Li₃Be¹¹⁺ as a chain with a short middle bond: a lower bound from the local energy of a Jastrow function, built term by term from a shortlist

Two electrons move around these fixed nuclei, with positions (x, y, z) in bohr:
  1: charge 4 at (0, 0, −0.483)
  2: charge 3 at (0, 0, −0.015)
  3: charge 3 at (0, 0, 0.345)
  4: charge 3 at (0, 0, 0.813)
E is the ground-state energy. In atomic units, without the constant repulsion between the nuclei, H = −∇²/2 + V, where ∇ acts on the coordinates of both electrons, u is the distance between them, and V is 1/u plus the sum over electrons and nuclei of −(charge)/(distance). Write Δ for ∇².
A variational calculation with many Gaussians gives −46.386, a little above E (computed). The task is to prove a lower bound without a basis set.

Terms that are alike share a coefficient, and are written as sums:
  Σ is over all the nuclei
  Σ_A is over nucleus 1
  Σ_B is over nucleus 2
  Σ_C is over nucleus 3
  Σ_D is over nucleus 4
  Σ_K is over the pair (2, 3), 0.36 apart
  Σ_L is over the pair (1, 2), 0.47 apart
  Σ_M is over the pair (3, 4), 0.47 apart
Inside a sum, a is an electron's distance from the first nucleus and b from the second. So |∇a| = 1 and Δa = 2/a, and c = ∇a·∇b is the cosine of the angle between the directions to the two nuclei. Also r² = x² + y² + z². A term for one electron stands for its sum over both.
Terms for both electrons depend on u and, inside a sum, on the electrons' distances a₁ and a₂ from the nucleus, on Hylleraas's coordinates s = a₁ + a₂ and t = a₁ − a₂, and on the scalar product h of their positions measured from it. In those terms p = a₁a₂, and c is instead h/p, the cosine of the angle between the electrons. Then
  |∇s|² = 2, |∇t|² = 2, |∇u|² = 2, |∇h|² = (s² + t²)/2, ∇s·∇t = 0, ∇s·∇u = s(1 − c)/u, ∇s·∇h = sc, ∇t·∇u = t(1 + c)/u, ∇t·∇h = −tc, ∇u·∇h = −u, Δs = 2s/p, Δt = −2t/p, Δu = 4/u, Δh = 0.

The local energy of φ = exp(−S) is
  W = Hφ/φ = V + ΔS/2 − |∇S|²/2.
For any state ψ, integration by parts gives ⟨ψ|H − W|ψ⟩ = ∫|∇ψ − ψ∇φ/φ|²/2 ≥ 0, so E ≥ inf W (Barta's inequality). Here S must be finite inside the region. It may have cusps, but no kink across a surface, which would add a delta function to W. W is concave in the coefficients of S, so optimizing them is a convex problem with one constraint for each configuration, and only a few constraints are active. Adding a multiple of f to S changes W at the rate Δf/2 − ∇S·∇f. It can raise the best bound by at most its coefficient times the sum of these rates, weighted by the active constraints' Lagrange multipliers. Limits are for ε → 0⁺. Where W diverges, the constraint is that its leading coefficient is not negative, and the rates are those of that coefficient. The rates use the printed coefficients. Multipliers and optimized values are only computed. The multipliers add up to 1, apart from those where W diverges, and negligible ones are left out. “Proved” means that W ≥ the bound was verified for all configurations by interval arithmetic on boxes, with 1/r as a coordinate far away, and with each pole bounded through its coefficient. In six dimensions that is costly, so only the last S is proved. To keep it affordable, the optimization holds the coefficient of each pole at a nucleus above 0.048, and that of 1/u above 0.15. The proved bound is rounded down, and the gaps and the final percentage come from the printed energies.

Start with S = α Σ_A(a) + β Σ_B(a) + γ Σ_C(a) + δ Σ_D(a), a product of orbitals on all the nuclei. W's poles at the nuclei must not be negative, so α ≥ 4, β ≥ 3, γ ≥ 3 and δ ≥ 3. But far away all the ∇a are parallel, so |∇S|² tends to at least 338, and the best bound is only −169. S needs each cusp only near its own nucleus.

The first new term comes from a scan of logarithms and reciprocals of sums over the nuclei, with constants sized from the charges and the variational calculation. Every candidate in turn is added, with all the coefficients roughly optimized, and one is picked by how much of the gap to the computed E it closes, with a penalty for its length. The other candidates shown are sampled afterwards, favouring those that gain, but leaving out any that beat it or nearly tie.

Round 1. About 220 candidates are tried for a term ηf, including these:
  f = ln(Σ(exp(−3a))), for which, with m for the sum, ∇m = Σ((−3 exp(−3a))∇a), Δm = Σ((9 − 6/a) exp(−3a)) and Δf = Δm/m − |∇m|²/m².
  f = 1/Σ(1/(1 + a)), for which, with m for the sum, ∇m = Σ((−1/(1 + a)²)∇a), Δm = Σ(2/(1 + a)³ − 2/(a(1 + a)²)) and Δf = 2|∇m|²/m³ − Δm/m².
  f = ln(Σ(1/(1 + a)⁴)), for which, with m for the sum, ∇m = Σ((−4/(1 + a)⁵)∇a), Δm = Σ(20/(1 + a)⁶ − 8/(a(1 + a)⁵)) and Δf = Δm/m − |∇m|²/m².
  f = ln(Σ(exp(−8a))), for which, with m for the sum, ∇m = Σ((−8 exp(−8a))∇a), Δm = Σ((64 − 16/a) exp(−8a)) and Δf = Δm/m − |∇m|²/m².
  f = ln(Σ(1/(0.3 + a²))), for which, with m for the sum, ∇m = Σ((−2a/(0.3 + a²)²)∇a), Δm = Σ(8a²/(0.3 + a²)³ − 6/(0.3 + a²)²) and Δf = Δm/m − |∇m|²/m².
With all the coefficients optimized again:
  f | best η | bound
  ln(Σ(exp(−3a))) | −1.6 | −48.7
  1/Σ(1/(1 + a)) | 38 | −50.4
  ln(Σ(1/(1 + a)⁴)) | −1.5 | −51.4
  ln(Σ(exp(−8a))) | −0.36 | −54.2
  ln(Σ(1/(0.3 + a²))) | no gain (meaning under about 1% of what is left to gain)
Keep ln(Σ(exp(−3a))), so that S = α Σ_A(a) + β Σ_B(a) + γ Σ_C(a) + δ Σ_D(a) + η ln(Σ(exp(−3a))).
Refined further, the optimum has η ≈ −1.61, δ ≈ 0.132, γ ≈ 0.29, β ≈ 0.174 and α ≈ 0.576, and before rounding gives inf W ≈ −48.76 (computed), which leaves a gap of 2.4 to the computed E.
At the optimum, the active constraints are:
  (1) electron 1 at (0.18, 0, 0.008), 0.18 from nucleus 2; electron 2 at (−0.218, 0, 0.355), 0.22 from nucleus 3; u ≈ 0.53: multiplier 0.72
  (2) electron 1 at (0.13, 0, 0.06), 0.15 from nucleus 2; electron 2 at (−0.01, 0, −0.64), 0.16 from nucleus 1; u ≈ 0.71: multiplier 0.17
  (3) electron 1 at (−0.01, 0, −0.62), 0.14 from nucleus 1; electron 2 at (0.16, 0, 0.36), 0.16 from nucleus 3; u ≈ 0.99: multiplier 0.11

Later terms often gain nothing until others are there, so a larger search, which is not shown, first makes a shortlist. From about 300 simple terms, sized in the same way, it adds many to S, picking each to reduce the mean square of W's shortfall below a goal near the computed E. It then drops the least useful of them until 10 are left, and repeats the adding and dropping twice more.
The later rounds go back to the S of round 1, and only decide in what order to add these terms, and when to stop. Each optimizes roughly with every unused one, then fully with the three that look best, and keeps the best of those. Their pairs are tried too, and the best pair is kept instead if it does clearly better and none of the three gains much alone. Only then are the pairs shown, without near-ties. A few other terms are drawn at random for comparison. They are never kept, and are left out if they nearly tie with the best of the three, or beat it.

Round 2. The shortlist has 10 candidates for a term ζf, and these look best:
  f = Σ_L(ln(a + b)), Δf = Σ_L(2/(a(a + b)) + 2/(b(a + b)) − 2(1 + c)/(a + b)²).
  f = ln(0.5 + u), Δf = 4/(u(0.5 + u)) − 2/(0.5 + u)².
  f = Σ_C(√(0.1 + a²)), Δf = Σ_C(3/√(0.1 + a²) − a²/((0.1 + a²)√(0.1 + a²))).
Others, for comparison:
  f = Σ_M(ab/(1 + a + b)), Δf = Σ_M(2a/(b(1 + a + b)) + 2b/(a(1 + a + b)) + 2c/(1 + a + b) − 2a(2 + c)/(1 + a + b)² − 2b(2 + c)/(1 + a + b)² + 4ab(1 + c)/(1 + a + b)³).
  f = Σ_A(a²/(0.1 + a)), Δf = Σ_A(6/(0.1 + a) − 6a/(0.1 + a)² + 2a²/(0.1 + a)³).
One term drawn for comparison is left out, because its weighted sum of rates is unreliable.
With all the coefficients optimized again:
  f | rates at (1), (2), (3) | weighted sum | best ζ | bound
  Σ_L(ln(a + b)) | −1.9, −5.8, −9.9 | −3.4 | −0.12 | −48.41
  ln(0.5 + u) | −3.9, −4.1, −4.4 | −4.0 | −0.12 | −48.32
  Σ_C(√(0.1 + a²)) | 2.1, −2.6, −2.5 | 0.80 | 0.84 | −48.46
  Σ_M(ab/(1 + a + b)) | 0.48, −1.5, −1.7 | −0.096 | −1.0 | −48.69
  Σ_A(a²/(0.1 + a)) | −0.20, 1.5, 0.97 | 0.22 | no gain
Keep ln(0.5 + u), so that S = α Σ_A(a) + β Σ_B(a) + γ Σ_C(a) + δ Σ_D(a) + η ln(Σ(exp(−3a))) + ζ ln(0.5 + u).
Refined further, the optimum has ζ ≈ −0.118, η ≈ −1.64, δ ≈ 0.122, γ ≈ 0.295, β ≈ 0.177 and α ≈ 0.528, and before rounding gives inf W ≈ −48.32 (computed), which leaves a gap of 1.9.
At the optimum, the active constraints are:
  (1) electron 1 at (0.16, 0, −0.01), 0.16 from nucleus 2; electron 2 at (0.19, 0, 0.38), 0.19 from nucleus 3; u ≈ 0.39: multiplier 0.59
  (2) electron 1 at (0.03, 0, −0.64), 0.16 from nucleus 1; electron 2 at (0.21, 0, 0.3), 0.21 from nucleus 3; u ≈ 0.96: multiplier 0.14
  (3) electron 1 at (0.03, 0, −0.65), 0.17 from nucleus 1; electron 2 at (0.18, 0, 0.08), 0.20 from nucleus 2; u ≈ 0.75: multiplier 0.14
  (4) electron 1 at (0.21, 0, 0), 0.21 from nucleus 2; electron 2 at (−0.24, 0, 0.34), 0.24 from nucleus 3; u ≈ 0.56: multiplier 0.13

Round 3. The shortlist has nine candidates for a term κf, and these look best:
  f = ln(Σ_A(exp(−4a)) + Σ_B(exp(−4a)) + Σ_C(exp(−4a)) + 0.1 Σ_D(exp(−4a))).
  f = Σ_C(√(0.1 + a²)).
  f = Σ_L(ln(a + b)).
Another, for comparison:
  f = Σ(u/(0.5 + s)²), Δf = Σ(4/(u(0.5 + s)²) − 4s(1 − c)/(u(0.5 + s)³) − 4su/(p(0.5 + s)³) + 12u/(0.5 + s)⁴).
With all the coefficients optimized again:
  f | rates at (1), (2), (3), (4) | weighted sum | best κ | bound
  ln(Σ_A(exp(−4a)) + Σ_B(exp(−4a)) + Σ_C(exp(−4a)) + 0.1 Σ_D(exp(−4a))) | −4.4, 2.6, 1.7, 3.6 | −1.5 | −0.37 | −47.95
  Σ_C(√(0.1 + a²)) | 2.5, −3.2, −3.2, 1.4 | 0.76 | 0.89 | −47.91
  Σ_L(ln(a + b)) | −0.14, −10, −8.6, −3.3 | −3.1 | −0.15 | −47.96
  Σ(u/(0.5 + s)²) | 6.2, −1.8, −3.2, −8.4 | 1.9 | 0.039 | −48.25
Keep Σ_C(√(0.1 + a²)), so that S = α Σ_A(a) + β Σ_B(a) + γ Σ_C(a) + δ Σ_D(a) + η ln(Σ(exp(−3a))) + ζ ln(0.5 + u) + κ Σ_C(√(0.1 + a²)).
Refined further, the optimum has κ ≈ 0.894, ζ ≈ −0.134, η ≈ −1.72, δ ≈ −0.323, γ ≈ −0.0397, β ≈ 0.0371 and α ≈ 0.292, and before rounding gives inf W ≈ −47.91 (computed), which leaves a gap of 1.5.
At the optimum, the active constraints are:
  (1) electron 1 at (0.15, 0, −0.03), 0.15 from nucleus 2; electron 2 at (0.37, 0, 0.36), 0.37 from nucleus 3; u ≈ 0.45: multiplier 0.64
  (2) electron 1 at (0.02, 0, 0.43), 0.087 from nucleus 3; electron 2 at (0.2, 0, −0.06), 0.21 from nucleus 2; u ≈ 0.52: multiplier 0.19
  (3) electron 1 at (0.07, 0, −0.6), 0.14 from nucleus 1; electron 2 at (0.19, 0, 0.02), 0.19 from nucleus 2; u ≈ 0.63: multiplier 0.12
  (4) electron 1 at (0.3, 0, 0.01), 0.30 from nucleus 2; electron 2 at (−0.3, 0, 0.01), 0.30 from nucleus 2; u ≈ 0.60: multiplier 0.05

Round 4. The shortlist has eight candidates for a term νf, and these look best:
  f = Σ_B(ln(0.3 + a)), Δf = Σ_B(2/(a(0.3 + a)) − 1/(0.3 + a)²).
  f = ln(Σ_A(exp(−4a)) + Σ_B(exp(−4a)) + Σ_C(exp(−4a)) + 0.1 Σ_D(exp(−4a))).
  f = Σ(t²/(0.5 + u)²), Δf = Σ(4/(0.5 + u)² − 4t²/(p(0.5 + u)²) − 8t²(2 + c)/(u(0.5 + u)³) + 12t²/(0.5 + u)⁴).
Others, for comparison:
  f = Σ_B(ln(0.2 + a²)), Δf = Σ_B(6/(0.2 + a²) − 4a²/(0.2 + a²)²).
  f = Σ_A(t²/(1 + u)), Δf = Σ_A(4/(1 + u) − 4t²/(p(1 + u)) − 4t²(2 + c)/(u(1 + u)²) + 4t²/(1 + u)³).
With all the coefficients optimized again:
  f | rates at (1), (2), (3), (4) | weighted sum | best ν | bound
  Σ_B(ln(0.3 + a)) | 0.47, −2.8, −4.1, −5.9 | −1.0 | −0.18 | −47.76
  ln(Σ_A(exp(−4a)) + Σ_B(exp(−4a)) + Σ_C(exp(−4a)) + 0.1 Σ_D(exp(−4a))) | 4.4, −22, −3.2, 12 | −1.1 | −0.30 | −47.58
  Σ(t²/(0.5 + u)²) | −5.4, −10, −6.3, 6.6 | −5.8 | −0.049 | −47.72
  Σ_B(ln(0.2 + a²)) | 2.5, 1.4, −3.5, −1.4 | 1.4 | 0.092 | −47.82
  Σ_A(t²/(1 + u)) | −1.5, −1.2, 0.97, 1.3 | −1.0 | −0.071 | −47.86
Keep ln(Σ_A(exp(−4a)) + Σ_B(exp(−4a)) + Σ_C(exp(−4a)) + 0.1 Σ_D(exp(−4a))), so that S = α Σ_A(a) + β Σ_B(a) + γ Σ_C(a) + δ Σ_D(a) + η ln(Σ(exp(−3a))) + ζ ln(0.5 + u) + κ Σ_C(√(0.1 + a²)) + ν ln(Σ_A(exp(−4a)) + Σ_B(exp(−4a)) + Σ_C(exp(−4a)) + 0.1 Σ_D(exp(−4a))).
Refined further, the optimum has ν ≈ −0.299, κ ≈ 0.735, ζ ≈ −0.146, η ≈ −1.23, δ ≈ −0.0819, γ ≈ −0.0852, β ≈ 0.116 and α ≈ 0.406, and before rounding gives inf W ≈ −47.58 (computed), which leaves a gap of 1.2.
At the optimum, the active constraints are:
  (1) electron 1 at (0.161, 0, −0.013), 0.16 from nucleus 2; electron 2 at (0.321, 0, 0.394), 0.32 from nucleus 3; u ≈ 0.44: multiplier 0.58
  (2) electron 1 at (0.27, 0, 0.02), 0.27 from nucleus 2; electron 2 at (−0.27, 0, 0.02), 0.27 from nucleus 2; u ≈ 0.54: multiplier 0.16
  (3) electron 1 at (0.06, 0, −0.62), 0.15 from nucleus 1; electron 2 at (0.16, 0, 0.09), 0.19 from nucleus 2; u ≈ 0.72: multiplier 0.15
  (4) electron 1 at (0.15, 0, 0.14), 0.22 from nucleus 2; electron 2 at (0.26, 0, −0.28), 0.33 from nucleus 1; u ≈ 0.43: multiplier 0.11
  (5) electron 1 at (ε, 0, 0.345), on nucleus 3; electron 2 at (0.25, 0, 0.01), 0.25 from nucleus 2; u ≈ 0.42: εW → γ − 1.8η − 3.1ν − 3 (to three digits), multiplier 0.9
  (6) electron 1 at (ε, 0, 0.813), on nucleus 4; electron 2 at (0.25, 0, −0.07), 0.26 from nucleus 2; u ≈ 0.92: εW → δ − 2.22η − 1.35ν − 3 (to three digits), multiplier 0.45

Round 5. The shortlist has seven candidates for a term τf, and these look best:
  f = Σ_L(ln(a + b)).
  f = Σ_B(ln(0.3 + a)).
  f = Σ_M((a − b)²), Δf = Σ_M(12 − 4a/b − 4b/a − 4c).
Others, for comparison:
  f = Σ_B(√(0.02 + a²)), Δf = Σ_B(3/√(0.02 + a²) − a²/((0.02 + a²)√(0.02 + a²))).
  f = Σ_B(t⁴/(0.5 + s)⁴), Δf = Σ_B(24t²/(0.5 + s)⁴ − 8t⁴/(p(0.5 + s)⁴) − 8st⁴/(p(0.5 + s)⁵) + 40t⁴/(0.5 + s)⁶).
With all the coefficients optimized again:
  f | rates at (1), (2), (3), (4), (5), (6) | weighted sum | best τ | bound
  Σ_L(ln(a + b)) | −1.3, −5.4, −6.7, −1.8, 0, 0 | −2.8 | −0.068 | −47.50
  Σ_B(ln(0.3 + a)) | −0.28, −4.5, −2.5, 0.27, 0, 0 | −1.2 | −0.18 | −47.41
  Σ_M((a − b)²) | 1.3, 0.43, −0.92, −0.93, −0.94, −0.94 | −0.69 | −0.34 | −47.46
  Σ_B(√(0.02 + a²)) | 1.1, −0.039, −1.3, 1.9, 0, 0 | 0.65 | 0.15 | −47.50
  Σ_B(t⁴/(0.5 + s)⁴) | 0.51, 0, 0.28, 0.18, 0, 0 | 0.36 | 0.089 | −47.55
Keep Σ_B(ln(0.3 + a)), so that S = α Σ_A(a) + β Σ_B(a) + γ Σ_C(a) + δ Σ_D(a) + η ln(Σ(exp(−3a))) + ζ ln(0.5 + u) + κ Σ_C(√(0.1 + a²)) + ν ln(Σ_A(exp(−4a)) + Σ_B(exp(−4a)) + Σ_C(exp(−4a)) + 0.1 Σ_D(exp(−4a))) + τ Σ_B(ln(0.3 + a)).
Refined further, the optimum has τ ≈ −0.192, ν ≈ −0.31, κ ≈ 0.722, ζ ≈ −0.148, η ≈ −1.26, δ ≈ −0.161, γ ≈ −0.185, β ≈ 0.528 and α ≈ 0.234, and before rounding gives inf W ≈ −47.41 (computed), which leaves a gap of 1.0.
At the optimum, the active constraints are:
  (1) electron 1 at (0.23, 0, −0.16), 0.27 from nucleus 2; electron 2 at (0.27, 0, 0.38), 0.27 from nucleus 3; u ≈ 0.54: multiplier 0.77
  (2) electron 1 at (0.12, 0, 0.15), 0.20 from nucleus 2; electron 2 at (0.25, 0, −0.28), 0.32 from nucleus 1; u ≈ 0.45: multiplier 0.11
  (3) electron 1 at (0.02, 0, −0.61), 0.13 from nucleus 1; electron 2 at (0.08, 0, 0.13), 0.17 from nucleus 2; u ≈ 0.74: multiplier 0.08
  (4) electron 1 at (0, 0, 0.09), 0.11 from nucleus 2; electron 2 at (0, 0, 0.94), 0.13 from nucleus 4; u ≈ 0.85: multiplier 0.04
  (5) electron 1 at (ε, 0, 0.345), on nucleus 3; electron 2 at (0.25, 0, 0.01), 0.25 from nucleus 2; u ≈ 0.42: εW → γ − 1.8η − 3.1ν − 3 (to three digits), multiplier 0.83
  (6) electron 1 at (ε, 0, −0.015), on nucleus 2; electron 2 at (0.37, 0, 1.21), 0.54 from nucleus 4; u ≈ 1.3: εW → β − 1.8η − 2.87ν + 3.33τ − 3 (to three digits), multiplier 0.72

Round 6. The shortlist has six candidates for a term ξf, and these look best:
  f = ln(Σ_A(exp(−5a)) + Σ_B(exp(−5a)) + Σ_C(exp(−5a)) + 2 Σ_D(exp(−5a))).
  f = Σ(t²/(0.5 + u)²).
  f = Σ_C(ln(0.1 + a²)), Δf = Σ_C(6/(0.1 + a²) − 4a²/(0.1 + a²)²).
Others, for comparison:
  f = ln(Σ(1/(0.1 + a)⁴)), for which, with m for the sum, ∇m = Σ((−4/(0.1 + a)⁵)∇a), Δm = Σ(20/(0.1 + a)⁶ − 8/(a(0.1 + a)⁵)) and Δf = Δm/m − |∇m|²/m².
  f = ln(Σ_A(exp(−3a)) + Σ_B(exp(−3a)) + 0.1 Σ_C(exp(−3a)) + Σ_D(exp(−3a))).
  f = Σ_C(a²/(1 + a)), Δf = Σ_C(6/(1 + a) − 6a/(1 + a)² + 2a²/(1 + a)³).
  f = Σ_B(t²u/(0.5 + s)³), Δf = Σ_B(4t²(2 + c)/(u(0.5 + s)³) + 4u/(0.5 + s)³ − 4t²u/(p(0.5 + s)³) + 6st²(c − 1)/(u(0.5 + s)⁴) − 6st²u/(p(0.5 + s)⁴) + 24t²u/(0.5 + s)⁵).
With all the coefficients optimized again:
  f | rates at (1), (2), (3), (4), (5), (6) | weighted sum | best ξ | bound
  ln(Σ_A(exp(−5a)) + Σ_B(exp(−5a)) + Σ_C(exp(−5a)) + 2 Σ_D(exp(−5a))) | 12, 1.1, −16, −30, −3.6, −3.9 | 1.1 | 0.12 | −47.33
  Σ(t²/(0.5 + u)²) | −2.8, −8.7, −12, −15, −0.99, −0.81 | −6.1 | −0.033 | −47.30
  Σ_C(ln(0.1 + a²)) | −4.5, 8.6, 5.0, 6.2, 0, 0 | −1.9 | −0.037 | −47.35
  ln(Σ(1/(0.1 + a)⁴)) | 54, 61, 31, −53, −40, −40 | −13 | −0.0015 | −47.39
  ln(Σ_A(exp(−3a)) + Σ_B(exp(−3a)) + 0.1 Σ_C(exp(−3a)) + Σ_D(exp(−3a))) | 5.8, −2.6, −10, −20, −0.39, −2.2 | 0.67 | 0.066 | −47.39
  Σ_C(a²/(1 + a)) | 0.078, 1.3, −1.4, 0.25, 0, 0 | 0.10 | 0.79 | −47.36
  Σ_B(t²u/(0.5 + s)³) | 0.57, 0.40, −2.3, −4.1, 0, −1.2 | −0.73 | no gain
Keep Σ(t²/(0.5 + u)²), so that S = α Σ_A(a) + β Σ_B(a) + γ Σ_C(a) + δ Σ_D(a) + η ln(Σ(exp(−3a))) + ζ ln(0.5 + u) + κ Σ_C(√(0.1 + a²)) + ν ln(Σ_A(exp(−4a)) + Σ_B(exp(−4a)) + Σ_C(exp(−4a)) + 0.1 Σ_D(exp(−4a))) + τ Σ_B(ln(0.3 + a)) + ξ Σ(t²/(0.5 + u)²).
Refined further, the optimum has ξ ≈ −0.0335, τ ≈ −0.183, ν ≈ −0.319, κ ≈ 0.556, ζ ≈ −0.176, η ≈ −1.21, δ ≈ −0.0741, γ ≈ −0.118, β ≈ 0.569 and α ≈ 0.294, and before rounding gives inf W ≈ −47.31 (computed), which leaves a gap of 0.92.
At the optimum, the active constraints are:
  (1) electron 1 at (0.26, 0, 0.28), 0.27 from nucleus 3; electron 2 at (0.17, 0.19, −0.16), 0.29 from nucleus 2; u ≈ 0.49: multiplier 0.95
  (2) electron 1 at (0.02, 0, −0.59), 0.11 from nucleus 1; electron 2 at (0.22, 0, 0.16), 0.28 from nucleus 2; u ≈ 0.78: multiplier 0.04
  (3) electron 1 at (0, 0, 0.93), 0.12 from nucleus 4; electron 2 at (0.17, 0, 0.05), 0.18 from nucleus 2; u ≈ 0.90: multiplier 0.01
  (4) electron 1 at (ε, 0, −0.015), on nucleus 2; electron 2 at (1/ε, 0, −0.1/ε), far away: εW → β − 1.8η − 2.87ν + 3.33τ − 3 (to three digits), multiplier 1.3
  (5) electron 1 at (ε, 0, 0.345), on nucleus 3; electron 2 at (0.9/ε, 0, 0.4/ε), far away: εW → γ − 1.8η − 3.1ν − 3 (to three digits), multiplier 1
  (6) electron 1 at (ε, 0, 0.813), on nucleus 4; electron 2 at (0.8/ε, 0, −0.5/ε), far away: εW → δ − 2.22η − 1.35ν − 3 (to three digits), multiplier 0.42

Round 7. The shortlist has five candidates for a term θf, and these look best:
  f = ln(Σ_A(exp(−5a)) + Σ_B(exp(−5a)) + Σ_C(exp(−5a)) + 2 Σ_D(exp(−5a))).
  f = Σ_M((a − b)²).
  f = Σ_C(ln(0.1 + a²)).
Others, for comparison:
  f = ln(Σ_A(exp(−8a)) + Σ_B(exp(−8a)) + 0.7 Σ_C(exp(−8a)) + Σ_D(exp(−8a))).
  f = Σ_M(a/(1 + b)), Δf = Σ_M(2/(a(1 + b)) − 2a/(b(1 + b)²) − 2c/(1 + b)² + 2a/(1 + b)³).
One term drawn for comparison is left out, because its weighted sum of rates is unreliable.
With all the coefficients optimized again:
  f | rates at (1), (2), (3), (4), (5), (6) | weighted sum | best θ | bound
  ln(Σ_A(exp(−5a)) + Σ_B(exp(−5a)) + Σ_C(exp(−5a)) + 2 Σ_D(exp(−5a))) | 12.6, −9.45, −13.7, −3.87, −3.64, −4.73 | 0.80 | 0.16 | −47.25
  Σ_M((a − b)²) | 1.1, −0.22, −6.8, 0, −0.94, −0.94 | −0.37 | −0.29 | −47.24
  Σ_C(ln(0.1 + a²)) | −2.9, −6.9, −8.1, 0, 0, 0 | −3.1 | −0.079 | −47.15
  ln(Σ_A(exp(−8a)) + Σ_B(exp(−8a)) + 0.7 Σ_C(exp(−8a)) + Σ_D(exp(−8a))) | 25, −17, −27, −7.5, −7.2, −7.9 | 2.5 | 0.018 | −47.28
  Σ_M(a/(1 + b)) | −0.78, −1.1, −4.9, 0, 0.68, −0.47 | −0.35 | −0.44 | −47.22
Keep Σ_C(ln(0.1 + a²)), so that S = α Σ_A(a) + β Σ_B(a) + γ Σ_C(a) + δ Σ_D(a) + η ln(Σ(exp(−3a))) + ζ ln(0.5 + u) + κ Σ_C(√(0.1 + a²)) + ν ln(Σ_A(exp(−4a)) + Σ_B(exp(−4a)) + Σ_C(exp(−4a)) + 0.1 Σ_D(exp(−4a))) + τ Σ_B(ln(0.3 + a)) + ξ Σ(t²/(0.5 + u)²) + θ Σ_C(ln(0.1 + a²)).
Refined further, the optimum has θ ≈ −0.0791, ξ ≈ −0.0442, τ ≈ −0.138, ν ≈ −0.262, κ ≈ 1.3, ζ ≈ −0.2, η ≈ −1.37, δ ≈ −0.344, γ ≈ −0.222, β ≈ 0.301 and α ≈ 0.208, and before rounding gives inf W ≈ −47.15 (computed), which leaves a gap of 0.76.
At the optimum, the active constraints with the largest multipliers, apart from those where W diverges, are:
  (1) electron 1 at (0.28, 0, 0.15), 0.33 from nucleus 2; electron 2 at (0.17, 0.21, −0.22), 0.34 from nucleus 2; u ≈ 0.44: multiplier 0.613
  (2) electron 1 at (0.02, 0.12, 0.16), 0.21 from nucleus 2; electron 2 at (0.26, 0, −0.2), 0.32 from nucleus 2; u ≈ 0.45: multiplier 0.22
  (3) electron 1 at (0, 0, 0.45), 0.11 from nucleus 3; electron 2 at (0, 0, −0.66), 0.18 from nucleus 1; u ≈ 1.1: multiplier 0.14
  (4) electron 1 at (0.02, 0, 0.46), 0.12 from nucleus 3; electron 2 at (0.27, 0, −0.17), 0.31 from nucleus 2; u ≈ 0.68: multiplier 0.02

Round 8. The shortlist has four candidates for a term ωf, and these look best:
  f = ln(Σ_A(exp(−5a)) + Σ_B(exp(−5a)) + Σ_C(exp(−5a)) + 2 Σ_D(exp(−5a))).
  f = Σ_L(ln(a + b)).
  f = Σ_A(t²/(0.5 + u)), Δf = Σ_A(4/(0.5 + u) − 4t²/(p(0.5 + u)) − 4t²(2 + c)/(u(0.5 + u)²) + 4t²/(0.5 + u)³).
Others, for comparison:
  f = Σ_B(h²/(0.3 + s)⁴), Δf = Σ_B((s² + t²)/(0.3 + s)⁴ − 8h²s/(p(0.3 + s)⁵) − 16hsc/(0.3 + s)⁵ + 40h²/(0.3 + s)⁶).
  f = ln(Σ_A(exp(−5a)) + Σ_B(exp(−5a)) + 0.2 Σ_C(exp(−5a)) + Σ_D(exp(−5a))).
  f = Σ_K(ab/(0.3 + a + b)), Δf = Σ_K(2a/(b(0.3 + a + b)) + 2b/(a(0.3 + a + b)) + 2c/(0.3 + a + b) − 2a(2 + c)/(0.3 + a + b)² − 2b(2 + c)/(0.3 + a + b)² + 4ab(1 + c)/(0.3 + a + b)³).
With all the coefficients optimized again:
  f | best ω | bound
  ln(Σ_A(exp(−5a)) + Σ_B(exp(−5a)) + Σ_C(exp(−5a)) + 2 Σ_D(exp(−5a))) | 0.17 | −47.04
  Σ_L(ln(a + b)) | −0.058 | −47.02
  Σ_A(t²/(0.5 + u)) | 0.024 | −47.14
  Σ_B(h²/(0.3 + s)⁴) | no gain
  ln(Σ_A(exp(−5a)) + Σ_B(exp(−5a)) + 0.2 Σ_C(exp(−5a)) + Σ_D(exp(−5a))) | no gain
  Σ_K(ab/(0.3 + a + b)) | no gain
Keep Σ_L(ln(a + b)), so that S = α Σ_A(a) + β Σ_B(a) + γ Σ_C(a) + δ Σ_D(a) + η ln(Σ(exp(−3a))) + ζ ln(0.5 + u) + κ Σ_C(√(0.1 + a²)) + ν ln(Σ_A(exp(−4a)) + Σ_B(exp(−4a)) + Σ_C(exp(−4a)) + 0.1 Σ_D(exp(−4a))) + τ Σ_B(ln(0.3 + a)) + ξ Σ(t²/(0.5 + u)²) + θ Σ_C(ln(0.1 + a²)) + ω Σ_L(ln(a + b)).
Refined further, the optimum has ω ≈ −0.0585, θ ≈ −0.0776, ξ ≈ −0.0511, τ ≈ −0.0938, ν ≈ −0.269, κ ≈ 1.17, ζ ≈ −0.202, η ≈ −1.33, δ ≈ −0.254, γ ≈ −0.171, β ≈ 0.33 and α ≈ 0.328, and before rounding gives inf W ≈ −47.02 (computed), which leaves a gap of 0.63.
At the optimum, the active constraints with the largest multipliers, apart from those where W diverges, are:
  (1) electron 1 at (0.14, 0.19, −0.15), 0.27 from nucleus 2; electron 2 at (0.33, 0, 0.21), 0.36 from nucleus 3; u ≈ 0.45: multiplier 0.514
  (2) electron 1 at (−0.02, 0, −0.23), 0.22 from nucleus 2; electron 2 at (0.16, 0, 0.17), 0.24 from nuclei 2 and 3; u ≈ 0.44: multiplier 0.16
  (3) electron 1 at (0, 0, 0.45), 0.11 from nucleus 3; electron 2 at (0, 0, −0.69), 0.21 from nucleus 1; u ≈ 1.1: multiplier 0.14
  (4) electron 1 at (0.01, 0, 1), 0.19 from nucleus 4; electron 2 at (0.23, 0, −0.07), 0.24 from nucleus 2; u ≈ 1.1: multiplier 0.09

Round 9. The shortlist has three candidates for a term σf:
  f = Σ_A(t²/(0.5 + u)).
  f = ln(Σ_A(exp(−5a)) + Σ_B(exp(−5a)) + Σ_C(exp(−5a)) + 2 Σ_D(exp(−5a))).
  f = Σ_M((a − b)²).
Others, for comparison:
  f = ln(0.03 Σ_A(exp(−3a)) + Σ_B(exp(−3a)) + Σ_C(exp(−3a)) + Σ_D(exp(−3a))).
  f = Σ_B(t²/(0.3 + s + u)), Δf = Σ_B(4/(0.3 + s + u) − 4t²/(p(0.3 + s + u)) − 4t²(2 + c)/(u(0.3 + s + u)²) − 2st²/(p(0.3 + s + u)²) + 4st²(1 − c)/(u(0.3 + s + u)³) + 8t²/(0.3 + s + u)³).
With all the coefficients optimized again:
  f | best σ | bound
  Σ_A(t²/(0.5 + u)) | −0.023 | −47.01
  ln(Σ_A(exp(−5a)) + Σ_B(exp(−5a)) + Σ_C(exp(−5a)) + 2 Σ_D(exp(−5a))) | 0.10 | −46.90
  Σ_M((a − b)²) | 0.13 | −47.00
  ln(0.03 Σ_A(exp(−3a)) + Σ_B(exp(−3a)) + Σ_C(exp(−3a)) + Σ_D(exp(−3a))) | −0.030 | −47.01
  Σ_B(t²/(0.3 + s + u)) | no gain
Keep ln(Σ_A(exp(−5a)) + Σ_B(exp(−5a)) + Σ_C(exp(−5a)) + 2 Σ_D(exp(−5a))), so that S = α Σ_A(a) + β Σ_B(a) + γ Σ_C(a) + δ Σ_D(a) + η ln(Σ(exp(−3a))) + ζ ln(0.5 + u) + κ Σ_C(√(0.1 + a²)) + ν ln(Σ_A(exp(−4a)) + Σ_B(exp(−4a)) + Σ_C(exp(−4a)) + 0.1 Σ_D(exp(−4a))) + τ Σ_B(ln(0.3 + a)) + ξ Σ(t²/(0.5 + u)²) + θ Σ_C(ln(0.1 + a²)) + ω Σ_L(ln(a + b)) + σ ln(Σ_A(exp(−5a)) + Σ_B(exp(−5a)) + Σ_C(exp(−5a)) + 2 Σ_D(exp(−5a))).
Refined further, the optimum has σ ≈ 0.103, ω ≈ −0.0688, θ ≈ −0.109, ξ ≈ −0.0558, τ ≈ −0.14, ν ≈ −0.295, κ ≈ 1.34, ζ ≈ −0.198, η ≈ −1.57, δ ≈ −0.361, γ ≈ −0.321, β ≈ 0.384 and α ≈ 0.169, and before rounding gives inf W ≈ −46.9 (computed), which leaves a gap of 0.51.
At the optimum, the active constraints with the largest multipliers, apart from those where W diverges, are:
  (1) electron 1 at (0.041, 0.146, 0.339), 0.15 from nucleus 3; electron 2 at (0.243, 0, −0.115), 0.26 from nucleus 2; u ≈ 0.52: multiplier 0.5394
  (2) electron 1 at (0.13, 0.22, −0.09), 0.27 from nucleus 2; electron 2 at (0.52, 0, 0.3), 0.52 from nucleus 3; u ≈ 0.59: multiplier 0.22
  (3) electron 1 at (0.31, 0, −0.52), 0.31 from nucleus 1; electron 2 at (0.56, 0, 0.23), 0.57 from nucleus 3; u ≈ 0.79: multiplier 0.1
  (4) electron 1 at (0, 0, −0.12), 0.11 from nucleus 2; electron 2 at (0, 0, −0.34), 0.14 from nucleus 1; u ≈ 0.22: multiplier 0.06

Round 10. The shortlist has two candidates for a term λf:
  f = Σ_M((a − b)²).
  f = Σ_A(t²/(0.5 + u)).
Others, for comparison:
  f = Σ_B(ln(0.1 + a)), Δf = Σ_B(2/(a(0.1 + a)) − 1/(0.1 + a)²).
  f = ln(0.2 Σ_A(exp(−5a)) + Σ_B(exp(−5a)) + Σ_C(exp(−5a)) + Σ_D(exp(−5a))).
  f = Σ(1/(0.3 + s)), Δf = Σ(4/(0.3 + s)³ − 2s/(p(0.3 + s)²)).
With all the coefficients optimized again:
  f | best λ | bound
  Σ_M((a − b)²) | −0.17 | −46.85
  Σ_A(t²/(0.5 + u)) | no gain
  Σ_B(ln(0.1 + a)) | 0.016 | −46.88
  ln(0.2 Σ_A(exp(−5a)) + Σ_B(exp(−5a)) + Σ_C(exp(−5a)) + Σ_D(exp(−5a))) | −0.022 | −46.87
  Σ(1/(0.3 + s)) | no gain
Keep Σ_M((a − b)²), so that S = α Σ_A(a) + β Σ_B(a) + γ Σ_C(a) + δ Σ_D(a) + η ln(Σ(exp(−3a))) + ζ ln(0.5 + u) + κ Σ_C(√(0.1 + a²)) + ν ln(Σ_A(exp(−4a)) + Σ_B(exp(−4a)) + Σ_C(exp(−4a)) + 0.1 Σ_D(exp(−4a))) + τ Σ_B(ln(0.3 + a)) + ξ Σ(t²/(0.5 + u)²) + θ Σ_C(ln(0.1 + a²)) + ω Σ_L(ln(a + b)) + σ ln(Σ_A(exp(−5a)) + Σ_B(exp(−5a)) + Σ_C(exp(−5a)) + 2 Σ_D(exp(−5a))) + λ Σ_M((a − b)²).
Refined further, the optimum has λ ≈ −0.172, σ ≈ 0.156, ω ≈ −0.0574, θ ≈ −0.102, ξ ≈ −0.0546, τ ≈ −0.148, ν ≈ −0.459, κ ≈ 1.41, ζ ≈ −0.2, η ≈ −1.43, δ ≈ −0.175, γ ≈ −0.541, β ≈ 0.38 and α ≈ 0.157, and before rounding gives inf W ≈ −46.85 (computed), which leaves a gap of 0.46.
The search went on, but no later round gained much, so the rest of the shortlist is left unused.

With the coefficients rounded one at a time, optimizing the rest again, and with room left for the interval arithmetic,
  S = 0.17 Σ_A(a) + 0.364 Σ_B(a) − 0.532 Σ_C(a) − 0.183 Σ_D(a) − 1.45 ln(Σ(exp(−3a))) − 0.2 ln(0.5 + u) + 1.4 Σ_C(√(0.1 + a²)) − 0.45 ln(Σ_A(exp(−4a)) + Σ_B(exp(−4a)) + Σ_C(exp(−4a)) + 0.1 Σ_D(exp(−4a))) − 0.14 Σ_B(ln(0.3 + a)) − 0.055 Σ(t²/(0.5 + u)²) − 0.1 Σ_C(ln(0.1 + a²)) − 0.06 Σ_L(ln(a + b)) + 0.16 ln(Σ_A(exp(−5a)) + Σ_B(exp(−5a)) + Σ_C(exp(−5a)) + 2 Σ_D(exp(−5a))) − 0.17 Σ_M((a − b)²)
is proved to give E ≥ −47.02. Less room was tried first, but a trial run of the proof failed or looked too costly. Without the electrons' repulsion the energy would be −48.76 (computed), so the bound recovers about 73% of what the repulsion adds.